Three strictly correlated electrons in a nanocrystal of 15 cubes

In continuous space, the density ρ is constant on unit cubes, listed with their lowest corners: A (0,1,0) 0.05, B (0,1,1) 0.25, C (1,1,1) 0.25, D (0,2,1) 0.1, E (0,0,2) 0.2, F (1,0,2) 0.25, G (0,1,2) 0.4, H (1,1,2) 0.4, J (2,1,2) 0.1, K (0,2,2) 0.2, L (1,2,2) 0.2, M (0,0,3) 0.1, P (1,0,3) 0.1, Q (0,1,3) 0.2, R (1,1,3) 0.2. Pairs at distance d repel with w = 1/√(d² + 1). V is the least mean repulsion of any plan, a joint distribution of the 3 positions with density ρ.

Bounds on V are rounded outwards (lower ones down, upper ones up), and the constant κ is rounded up. Gaps come from the printed numbers.

With ∫rρ = (3.1, 4.35, 7.4) and ∫r²ρ = 32.000, the mean d² of a pair is at most (32.000 − 83.293/3) ≈ 4.236, which would need a fixed centre of mass. As w is falling and convex in d², V ≥ 1.311.

A plan on cell centres becomes a continuous one, with the same distances, when all particles slide together across their cells. This one gives V ≤ 1.501:
probability | cells | d² | repulsion, rounded
0.05 | AHQ | 5, 9, 2 | 0.4082 + 0.3162 + 0.5774 = 1.3018
0.1 | BHM | 2, 5, 3 | 0.5774 + 0.4082 + 0.5000 = 1.4856
0.05 | BHP | 2, 6, 2 | 0.5774 + 0.3780 + 0.5774 = 1.5328
0.1 | BHQ | 2, 4, 2 | 0.5774 + 0.4472 + 0.5774 = 1.6020
0.2 | CGR | 2, 4, 2 | 0.5774 + 0.4472 + 0.5774 = 1.6020
0.05 | CKP | 3, 5, 6 | 0.5000 + 0.4082 + 0.3780 = 1.2862
0.05 | DEH | 5, 3, 2 | 0.4082 + 0.5000 + 0.5774 = 1.4856
0.05 | DFQ | 6, 5, 3 | 0.3780 + 0.4082 + 0.5000 = 1.2862
0.05 | EHK | 2, 4, 2 | 0.5774 + 0.4472 + 0.5774 = 1.6020
0.1 | EJK | 5, 4, 5 | 0.4082 + 0.4472 + 0.4082 = 1.2636
0.2 | FGL | 2, 4, 2 | 0.5774 + 0.4472 + 0.5774 = 1.6020

For a lower bound, take any plan and round each coordinate up or down at random, independently and without bias, to a mesh of spacing h. That adds a variance of h²/6 on average, so if w″ ≤ κ the repulsion rises by at most κh²/6 for each pair and axis, or 3κh²/2 in all. Here w″ peaks at d² = 1.5, and κ = 0.203 suffices. Whatever the plan, each cell's weight goes equally to its corners, giving node occupations m. So for any potential u on the nodes, the rounded plan costs at least the mesh bound, Σmu + min(repulsion − Σu), minimized over all their configurations. For h = 1, with an optimal u rounded:
y = 1, z = 0, x = 0, 1: m = 0.00625, 0.00625; u = 0, 0.049
y = 2, z = 0, x = 0, 1: m = 0.00625, 0.00625; u = 0.004, 0.049
y = 1, z = 1, x = 0, 1, 2: m = 0.0375, 0.06875, 0.03125; u = 0.168, 0.246, 0.19
y = 2, z = 1, x = 0, 1, 2: m = 0.05, 0.08125, 0.03125; u = 0.168, 0.246, 0.19
y = 3, z = 1, x = 0, 1: m = 0.0125, 0.0125; u = 0.075, 0.122
y = 0, z = 2, x = 0, 1, 2: m = 0.025, 0.05625, 0.03125; u = 0.175, 0.253, 0.189
y = 1, z = 2, x = 0, 1, 2, 3: m = 0.10625, 0.21875, 0.125, 0.0125; u = 0.347, 0.508, 0.372, 0.118
y = 2, z = 2, x = 0, 1, 2, 3: m = 0.11875, 0.225, 0.11875, 0.0125; u = 0.329, 0.49, 0.355, 0.102
y = 3, z = 2, x = 0, 1, 2: m = 0.0375, 0.0625, 0.025; u = 0.15, 0.227, 0.163
y = 0, z = 3, x = 0, 1, 2: m = 0.0375, 0.08125, 0.04375; u = 0.175, 0.253, 0.197
y = 1, z = 3, x = 0, 1, 2, 3: m = 0.1125, 0.23125, 0.13125, 0.0125; u = 0.336, 0.504, 0.362, 0.109
y = 2, z = 3, x = 0, 1, 2, 3: m = 0.1, 0.2, 0.1125, 0.0125; u = 0.328, 0.47, 0.353, 0.1
y = 3, z = 3, x = 0, 1, 2: m = 0.025, 0.05, 0.025; u = 0.141, 0.219, 0.163
y = 0, z = 4, x = 0, 1, 2: m = 0.0125, 0.025, 0.0125; u = 0.075, 0.129, 0.09
y = 1, z = 4, x = 0, 1, 2: m = 0.0375, 0.075, 0.0375; u = 0.165, 0.234, 0.178
y = 2, z = 4, x = 0, 1, 2: m = 0.025, 0.05, 0.025; u = 0.157, 0.226, 0.17
Rounded down, Σmu is 0.9841 and the minimum is 0.2578, with particles at (2, 0, 2), (1, 2, 2) and (0, 2, 4).

Finer meshes, with upper bounds from sliding plans across cells of side h (the best of which stands for V in gap/V), give
h | nodes | mesh bound | 3κh²/2, rounded up | V ≥ | V ≤ | gap/V | time
1 | 49 | 1.241 | 0.305 | 0.936 | 1.501 | 40% | 0.04 s
1/2 | 233 | 1.345 | 0.077 | 1.268 | 1.412 | 10% | 1 s
None of these lower bounds beats the first one, from the moments.

Averages over the finest plan (uncertified):
one electron in | the others' centre | nearest neighbour
A, around (0.5, 1.5, 0.5) | (1.2, 1.4, 2.8) | 2.3
B, around (0.5, 1.5, 1.5) | (1.2, 1.4, 2.9) | 1.7
C, around (1.5, 1.5, 1.5) | (0.9, 1.5, 2.9) | 1.7
D, around (0.5, 2.5, 1.5) | (1.2, 1.2, 2.8) | 1.8
E, around (0.5, 0.5, 2.5) | (1.3, 1.9, 2.4) | 1.7
F, around (1.5, 0.5, 2.5) | (0.8, 1.8, 2.4) | 1.6
G, around (0.5, 1.5, 2.5) | (1.4, 1.4, 2.4) | 1.6
H, around (1.5, 1.5, 2.5) | (0.7, 1.4, 2.4) | 1.6
J, around (2.5, 1.5, 2.5) | (0.6, 1.4, 2.5) | 1.8
K, around (0.5, 2.5, 2.5) | (1.2, 1.0, 2.4) | 1.7
L, around (1.5, 2.5, 2.5) | (0.9, 1.0, 2.5) | 1.6
M, around (0.5, 0.5, 3.5) | (1.3, 1.8, 2.2) | 1.8
P, around (1.5, 0.5, 3.5) | (1.0, 1.9, 2.2) | 1.8
Q, around (0.5, 1.5, 3.5) | (1.2, 1.4, 2.0) | 1.7
R, around (1.5, 1.5, 3.5) | (0.8, 1.5, 2.0) | 1.7